Testing 14 moments of five fermion modes

The c are fermion operators, and n = c†c. Does any state have these means?
  (a) ⟨n₂⟩ = 0.2, ⟨n₃⟩ = 0.1, ⟨n₄⟩ = 0.5, ⟨n₁n₂⟩ = 0.2, ⟨n₁n₄⟩ = 0.2, ⟨n₁n₅⟩ = 0.55, ⟨n₂n₄⟩ = 0, ⟨n₄n₅⟩ = 0.15, ⟨n₁c†₂c₅⟩ = 0.2, ⟨n₂c†₁c₄⟩ = 0.2, ⟨n₃c†₁c₄⟩ = 0.05, ⟨n₃c†₂c₅⟩ = 0, ⟨n₄c†₂c₅⟩ = 0.2, ⟨c†₁c†₂c₅c₄⟩ = −0.3
  (b) ⟨n₂⟩ = 0.36, ⟨n₃⟩ = 0.24, ⟨n₄⟩ = 0.44, ⟨n₁n₂⟩ = 0.32, ⟨n₁n₄⟩ = 0.32, ⟨n₁n₅⟩ = 0.02, ⟨n₂n₄⟩ = 0.02, ⟨n₄n₅⟩ = 0.08, ⟨n₁c†₂c₅⟩ = −0.08, ⟨n₂c†₁c₄⟩ = −0.08, ⟨n₃c†₁c₄⟩ = −0.06, ⟨n₃c†₂c₅⟩ = 0.02, ⟨n₄c†₂c₅⟩ = 0.04, ⟨c†₁c†₂c₅c₄⟩ = −0.16
  (c) ⟨n₂⟩ = 0.65, ⟨n₃⟩ = 0.2, ⟨n₄⟩ = 0.3, ⟨n₁n₂⟩ = 0.55, ⟨n₁n₄⟩ = 0.2, ⟨n₁n₅⟩ = 0.1, ⟨n₂n₄⟩ = 0.1, ⟨n₄n₅⟩ = 0.05, ⟨n₁c†₂c₅⟩ = −0.2, ⟨n₂c†₁c₄⟩ = 0.25, ⟨n₃c†₁c₄⟩ = −0.2, ⟨n₃c†₂c₅⟩ = 0, ⟨n₄c†₂c₅⟩ = −0.1, ⟨c†₁c†₂c₅c₄⟩ = −0.2
  (d) ⟨n₂⟩ = 0.36, ⟨n₃⟩ = 0.6, ⟨n₄⟩ = 0.08, ⟨n₁n₂⟩ = 0.08, ⟨n₁n₄⟩ = 0.02, ⟨n₁n₅⟩ = 0.08, ⟨n₂n₄⟩ = 0.02, ⟨n₄n₅⟩ = 0.02, ⟨n₁c†₂c₅⟩ = 0.08, ⟨n₂c†₁c₄⟩ = 0.04, ⟨n₃c†₁c₄⟩ = 0.06, ⟨n₃c†₂c₅⟩ = 0.16, ⟨n₄c†₂c₅⟩ = 0.02, ⟨c†₁c†₂c₅c₄⟩ = 0.04

(a) For A = x₁·n₂c₅ + x₂·n₃c₂ + x₃·c†₄c₂c₁ + x₄·c†₄c₅c₁ with real x, every state has ⟨A†A + AA†⟩ = xᵀMx ≥ 0 (the T2 condition). Here Mᵢⱼ is the real part of ⟨Oᵢ†Oⱼ + OⱼOᵢ†⟩, for the operators O in A. The given means are real, so the adjoint of each operator has the same mean:
  M₁₁ = ⟨n₂⟩; M₁₂ = −⟨n₃c†₂c₅⟩; M₁₃ = ⟨c†₁c†₂c₅c₄⟩; M₁₄ = −⟨n₂c†₁c₄⟩
  M₂₂ = ⟨n₃⟩; M₂₃ = −⟨n₃c†₁c₄⟩; M₂₄ = 0
  M₃₃ = ⟨n₄⟩ + ⟨n₁n₂⟩ − ⟨n₁n₄⟩ − ⟨n₂n₄⟩; M₃₄ = ⟨n₁c†₂c₅⟩ − ⟨n₄c†₂c₅⟩
  M₄₄ = ⟨n₄⟩ − ⟨n₁n₄⟩ + ⟨n₁n₅⟩ − ⟨n₄n₅⟩
With the given numbers, M = [[0.2, 0, −0.3, −0.2], [0, 0.1, −0.05, 0], [−0.3, −0.05, 0.5, 0], [−0.2, 0, 0, 0.7]]. No principal 2 × 2 minor is negative. Completing squares,
  20xᵀMx = (1/2)(2x₂ − x₃)² + (2/7)(−2x₁ + 7x₄)² + (1/35)(10x₁ − 21x₃)² − (31/10)x₃².

The squared forms are independent, so a negative coefficient makes xᵀMx negative for some x, and no state has these means. For example, A = 3n₂c₅ + n₃c₂ + 2c†₄c₂c₁ + c†₄c₅c₁ demands 9⟨n₂⟩ + ⟨n₃⟩ + 5⟨n₄⟩ + 4⟨n₁n₂⟩ − 5⟨n₁n₄⟩ + ⟨n₁n₅⟩ − 4⟨n₂n₄⟩ − ⟨n₄n₅⟩ + 4⟨n₁c†₂c₅⟩ − 6⟨n₂c†₁c₄⟩ − 4⟨n₃c†₁c₄⟩ − 6⟨n₃c†₂c₅⟩ − 4⟨n₄c†₂c₅⟩ + 12⟨c†₁c†₂c₅c₄⟩ ≥ 0, but 9·0.2 + 0.1 + 5·0.5 + 4·0.2 − 5·0.2 + 0.55 − 0.15 + 4·0.2 − 6·0.2 − 4·0.05 − 4·0.2 + 12·(−0.3) = −0.4.

(b) With the given numbers, M = [[0.36, −0.02, −0.16, 0.08], [−0.02, 0.24, 0.06, 0], [−0.16, 0.06, 0.42, −0.12], [0.08, 0, −0.12, 0.06]]. Completing squares,
  50xᵀMx = (1/3)(4x₁ − 6x₃ + 3x₄)² + (x₂ + 3x₃)² + (1/11)(−x₁ + 11x₂)² + (415/33)x₁².

No square has a negative coefficient, which proves nothing by itself. But the means are those of 4|11000⟩ + 3|10100⟩ + 4|10010⟩ − |10001⟩ + |01100⟩ + |01010⟩ + |00110⟩ − |00101⟩ − 2|00011⟩ (created in the order of the modes), of squared norm 50.

(c) With the given numbers, M = [[0.65, 0, −0.2, −0.25], [0, 0.2, 0.2, 0], [−0.2, 0.2, 0.55, −0.1], [−0.25, 0, −0.1, 0.15]]. Completing squares,
  20xᵀMx = 4(x₂ + x₃)² + (1/3)(−5x₁ − 2x₃ + 3x₄)² + (2/21)(7x₁ − 11x₃)² − (41/7)x₃².

No state has these means: A = n₂c₅ − n₃c₂ + c†₄c₂c₁ + 2c†₄c₅c₁ demands ⟨n₂⟩ + ⟨n₃⟩ + 5⟨n₄⟩ + ⟨n₁n₂⟩ − 5⟨n₁n₄⟩ + 4⟨n₁n₅⟩ − ⟨n₂n₄⟩ − 4⟨n₄n₅⟩ + 4⟨n₁c†₂c₅⟩ − 4⟨n₂c†₁c₄⟩ + 2⟨n₃c†₁c₄⟩ + 2⟨n₃c†₂c₅⟩ − 4⟨n₄c†₂c₅⟩ + 2⟨c†₁c†₂c₅c₄⟩ ≥ 0, but 0.65 + 0.2 + 5·0.3 + 0.55 − 5·0.2 + 4·0.1 − 0.1 − 4·0.05 + 4·(−0.2) − 4·0.25 + 2·(−0.2) − 4·(−0.1) + 2·(−0.2) = −0.2.

(d) With the given numbers, M = [[0.36, −0.16, 0.04, −0.04], [−0.16, 0.6, −0.06, 0], [0.04, −0.06, 0.12, 0.06], [−0.04, 0, 0.06, 0.12]]. Completing squares,
  50xᵀMx = (1/6)(−2x₁ + 3x₃ + 6x₄)² + (1/2)(2x₁ − 2x₂ + 3x₃)² + (1/7)(−3x₁ + 14x₂)² + (295/21)x₁².

The means pass, and are those of −2|11000⟩ + 3|10100⟩ − |10010⟩ − 2|10001⟩ − 2|01100⟩ + |01010⟩ + 3|01001⟩ − |00110⟩ + 4|00101⟩ − |00011⟩, of squared norm 50.